Pairing of 31 active spin-½ atoms in shells of a 2:1 oblate trap: quasi-spin bounds

Above one frozen level, the model keeps four levels at ε = 0, 1, 2, 3 (in model units), with room for 2, 4, 6, 9 time-reversed pairs. Of the 31 spin-½ atoms, one in level 1 stays unpaired (seniority 1), and its fixed energy 0 is left out. With p_j pairs in level j, and S₊ = Σ S_j₊ creating a pair in any state,
H = 2 p₂ + 4 p₃ + 6 p₄ − G S₊S₋, G = 0.08.
Bound the lowest energy E in this sector.

Bounds are rounded outwards (lower ones down, upper ones up), and the terms that go into them to the safe side. Gaps come from the printed numbers, unless stated otherwise.

Blocking leaves Ω = 1, 4, 6, 9 places for 15 pairs. The levels are quasi-spins 1/2, 2, 3, 9/2, with S_j₊S_j₋ = p_j(Ω_j − p_j + 1). The Fermi sea p = (1, 4, 6, 4) gives E ≤ 56 − 0.08·(1·1 + 4·1 + 6·1 + 4·6) = 53.2. The total quasi-spin is ≤ 10, so its Casimir gives S₊S₋ ≤ 15·6 = 90 and E ≥ 56 − 0.08·90 = 48.8. The state φ that attains 90 fills each level to 3/4, and has energy (3/4)·86 − 7.2 ≤ 57.300.

Schur complement. The state φ draws 15 of 20 places without replacement, so its energy variance is (15·5/19)·[436/20 − (86/20)²] ≤ 13.0658. Orthogonal to φ the quasi-spin is ≤ 9, so S₊S₋ ≤ 14·5 and H ≥ 56 − 0.08·70 = 50.4. The lower root of (57.3 − E)(50.4 − E) = 13.0658 gives E ≥ 48.853.

Two-level pieces. Write H as a sum of three pieces, each with one step of the spectrum and a share of G, so that E is at least the sum of their minima. With q pairs above level k, a piece is tridiagonal in q, for two quasi-spins that Perron–Frobenius makes maximal.
k | piece | quasi-spins | q | lowest ≥
1 | 2 q − 0.0008 S₊S₋ | 1/2, 19/2 | 14 to 15 | 27.9319
2 | 2 q − 0.0032 S₊S₋ | 5/2, 15/2 | 10 to 15 | 19.7905
3 | 2 q − 0.076 S₊S₋ | 11/2, 9/2 | 4 to 9 | 4.2584
Piece 1 has diagonal (27.932, 29.94) and off-diagonal −0.0008·(√75). Shifted by −27.9319, its pivots are 0.000100, 1.5 > 0.
Piece 2 has diagonal (19.792, 21.7984, 23.8176, 25.8496, 27.8944, 29.952) and off-diagonal −0.0032·(√275, √384, √351, √224, √75). Shifted by −19.7905, its pivots are 0.00150, 0.131, 4.00, 6.06, 8.10, 10 > 0.
Piece 3 has diagonal (5.34, 6.58, 8.124, 9.972, 12.124, 14.58) and off-diagonal −0.076·(√275, √480, √567, √512, √315). Shifted by −4.2584, its pivots are 1.08, 0.853, 0.615, 0.392, 0.329, 4.8 > 0.
Summing all three, E ≥ 51.980.

Barta. No off-diagonal element of H is positive, so E is at least the least local energy Hψ/ψ of any ψ > 0. With the amplitude Π x_j^p_j on each placement of the 15 pairs, Hψ/ψ = Σ 2ε_j p_j − G[15 + (Σ p_j/x_j)(Σ (Ω_j − p_j) x_j)]. For x = 1, 0.721, 0.4275, 0.1373, the five lowest of the 35 fillings p and the highest are
(1, 4, 6, 4): 56 − 0.08·(15 + 49.7163·0.6865) ≥ 52.069
(1, 0, 5, 9): 74 − 0.08·(15 + 78.2458·3.3115) ≥ 52.071
(1, 4, 1, 9): 66 − 0.08·(15 + 74.437·2.1375) ≥ 52.071
(0, 0, 6, 9): 78 − 0.08·(15 + 79.585·3.884) ≥ 52.071
(1, 1, 4, 9): 72 − 0.08·(15 + 77.2936·3.018) ≥ 52.138
(0, 3, 6, 6): 66 − 0.08·(15 + 61.896·2.1329) ≥ 54.238
So E ≥ 52.069.

Cauchy–Schwarz. Here the hole ordering S₊S₋ = S₋S₊ + 10 does better. With weights w = 0.0131, 0.0777, 0.2267, 0.6825 of sum 1, S₋S₊ ≤ Σ S_j₋S_j₊/w_j, so H ≥ Σ f_j(p_j) − 0.8 with convex f_j:
f₁ = −(0.08/0.0131)(p + 1)(1 − p), increments 6.107
f₂ = 2 p − (0.08/0.0777)(p + 1)(4 − p), increments −0.059, 2.000, 4.059, 6.118
f₃ = 4 p − (0.08/0.2267)(p + 1)(6 − p), increments 2.588, 3.294, 4.000, 4.706, 5.412, 6.117
f₄ = 6 p − (0.08/0.6825)(p + 1)(9 − p), increments 5.179, 5.414, 5.648, 5.883, …, 7.055
The 15 smallest increments end at 6.117 (next: 6.118) and give p = (1, 3, 6, 5), so E ≥ 0 + 1.8815 + 24 + 27.1868 − 0.8 ≥ 52.268.

The projected BCS state (S₁₊ + 0.68 S₂₊ + 0.37 S₃₊ + 0.095 S₄₊)¹⁵|blocked⟩/15! has a squared norm of about 3.91×10⁻¹³, the t¹⁵ coefficient of (1 + t) (1 + 0.4624 t)⁴ (1 + 0.1369 t)⁶ (1 + 0.009025 t)⁹. It has ⟨p⟩ ≈ 0.992, 3.93, 5.67, 4.41 and, from unrounded values, Σ 2ε_j⟨p_j⟩ ≤ 56.97663 and ⟨S₊S₋⟩ ≥ 57.89297, so E ≤ 56.97663 − 0.08·57.89297 ≤ 52.3452. Barta's least and greatest local energies Hψ/ψ for a converged ψ > 0 (35 components, 10 ms) give 52.3433 ≤ E ≤ 52.3434, with ⟨p⟩ ≈ 0.992, 3.93, 5.67, 4.41. That upper bound is a gain of 0.8566 on the sea, of which this projected state misses 0.21%.

The column G = 0.08 gives the gap from each lower bound above to 52.3434, as a share of that gain. The other two use their own gains, and retuned, unrounded bounds.
method | G = 0.02 | G = 0.08 | G = 0.32 | time
Casimir | 2351% | 414% | 61% | <1 ms
Schur | 4531% | 407% | 28% | <1 ms
two-level pieces | 36% | 42% | 5.7% | 80 ms
Barta | 67% | 32% | 3.0% | 40 ms
Cauchy–Schwarz | 0.25% | 8.8% | 21% | 70 ms